Weighted clusters for the spin-1 bilinear-biquadratic model on the dice lattice, b = 0.8

Spins 1 sit on the infinite dice lattice (the dual of the tiling 3.6.3.6). Its 2D cell has three sites (A, B1, B2), and B1(1,0) is B1 shifted by (1,0) cells. Each cell's six bonds are equivalent, with J = 1: A–B1, A–B1(1,0), A–B1(0,1), A–B2, A–B2(−1,0), A–B2(0,−1).
H = Σ J [Sᵢ·Sⱼ + b (Sᵢ·Sⱼ)²] counts each bond once, with b = 0.8 and ħ = 1. Bound the ground-state energy per site, e.

Bounds are rounded outwards (lower ones down, upper ones up). Gaps and percentages come from the printed numbers.

Let c be the mean of ⟨S·S⟩ over the bonds and q that of ⟨(S·S)²⟩ over the bonds. Then e = 2c + 1.6 q. One bond has S·S = −2, −1, 1 at total spin 0, 1, 2, with levels 1.2, −0.2, 1.8. Term by term, e ≥ −2 × 0.2 = −0.4000.

Any state bounds e from above. These repeat a unit along the given cell vectors, perhaps with commuting or disjoint gates on top, so that interval arithmetic can evaluate them on the infinite lattice.
optimized unit | repeated by | e ≤
three unentangled spins | (1,0) (0,1) | 1.2 + 10⁻⁶
two 10-site and one 1-site cluster | (3,−4) (1,1) | 1.0627
two 10-site and one 1-site cluster joined by seven 3-site gates | (3,−4) (1,1) | 0.9909

For Anderson's cluster bound, spread one cell's total couplings, 6 for c and 4.8 for q, over the matching terms in a cluster, to make an operator W. Averaged over its symmetry copies, ⟨W⟩ = 3e in the ground state, so e ≥ λ/3 for its lowest eigenvalue λ. The weights can be tuned, and other terms added with weights that cancel over equivalent places, since neither changes that average. These are six of 37 clusters tried with tuned weights, each the best trade-off of bound and simplicity in its size range, except IV, picked as a weaker contrast:
I, a square: A, B1, A(−1,0), B2(−1,0)
II, A with four of its six neighbours: A, B2(−1,0), B2(0,−1), B1(1,0), B1(0,1)
III, A with its six neighbours: A, B1, B2, B1(1,0), B1(0,1), B2(−1,0), B2(0,−1)
IV, B1 with its three neighbours and three further sites: B1, A, A(−1,0), A(0,−1), B2, B2(−2,0), B2(0,−2)
V, A with five of its six neighbours and two further sites: A, B1, B2(−1,0), B2(0,−1), B1(1,0), B1(0,1), A(−1,0), A(0,−1)
VI, A with its six neighbours and two further sites: A, B1, B2(−1,0), B2(0,−1), B2, B1(1,0), B1(0,1), A(1,−1), A(−1,1)

The table has certified lower bounds on e, with the number of free weights in brackets. The gap is from a row's best bound to the best trial state's energy, relative to 1.1424, that state's depth below the infinite-temperature energy 32/15.
cluster | sites | bonds | equal weights | tuned weights | added pair terms | added four-site terms | gap | seconds
I | 4 | 4 | 0.4311 | none free | none free | none free | 49% | <0.1
II | 5 | 4 | 0.5243 | none free | none free | none free | 41% | <0.1
III | 7 | 6 | 0.8057 | none free | none free | none free | 16% | <0.1
IV | 7 | 6 | 0.1240 | 0.2862 (2) | none free | none free | 62% | 0.1
V | 8 | 9 | 0.5106 | 0.7054 (8) | 0.7148 (18) | 0.7249 (48) | 23% | 3
VI | 9 | 10 | 0.5244 | 0.8080 (4) | 0.8108 (10) | not run | 16% | 2
On VI, tuned weights close 61% of the gap from 0.5244 and added pair terms 0.60%. The 5 sites of II beat the 7 of IV by 0.2381.

Number the sites of III from 1 to 7. Equal weights put 1 for c on 1–2, 1–3, 1–4, 1–5, 1–6, 1–7; 0.8 for q on 1–2, 1–3, 1–4, 1–5, 1–6, 1–7. For total Sᶻ = 2, 3, 4, 5, 6, W's lowest levels are 2.4174, 2.4174, 2.4174, 2.8545, 3.8000, and no other sector goes below the least of them. Interval Cholesky factorization proves W ≥ 2.4173, so e ≥ 0.8057.

The best lower bound is the table's entry for VI with added pair terms, whose certificate isn't printed. So 0.8108 ≤ e ≤ 0.9909, which is 0.2091 to 0.3892 below the unentangled state's 1.2. Diagonalizing 12 sites with periods (2,−2) (1,1) gives an uncertified 0.9030.
uncertified mean | optimum of cluster VI | best trial state | difference × coefficient in e
c | −0.6994 | −0.7092 | −0.0196
q | 1.3810 | 1.5058 | 0.1997
The last column adds up to 0.1801, which is cluster VI's gap.

Reusing cluster III, without added terms, at other values of b gives these bounds, beside its uncertified means:
b | e ≥ | c | q
0.2 | −1.4694 | −1.16 | 2.14
0.4 | −0.6277 | −1.14 | 2.07
0.6 | 0.1830 | −1.10 | 1.98
1 | 1.3333 | −0.47 | 1.14
1.2 | 1.7333 | −0.33 | 1.00
1.6 | 2.5333 | −0.33 | 1.00
Used as a trial state at another b, the original ground state has energy e + (2q)(b − 0.8), which can't be below that row's bound. Since e ≤ 0.9909, b = 0.6 gives q ≤ (0.1830 − 0.9909)/(−0.4) ≤ 2.020.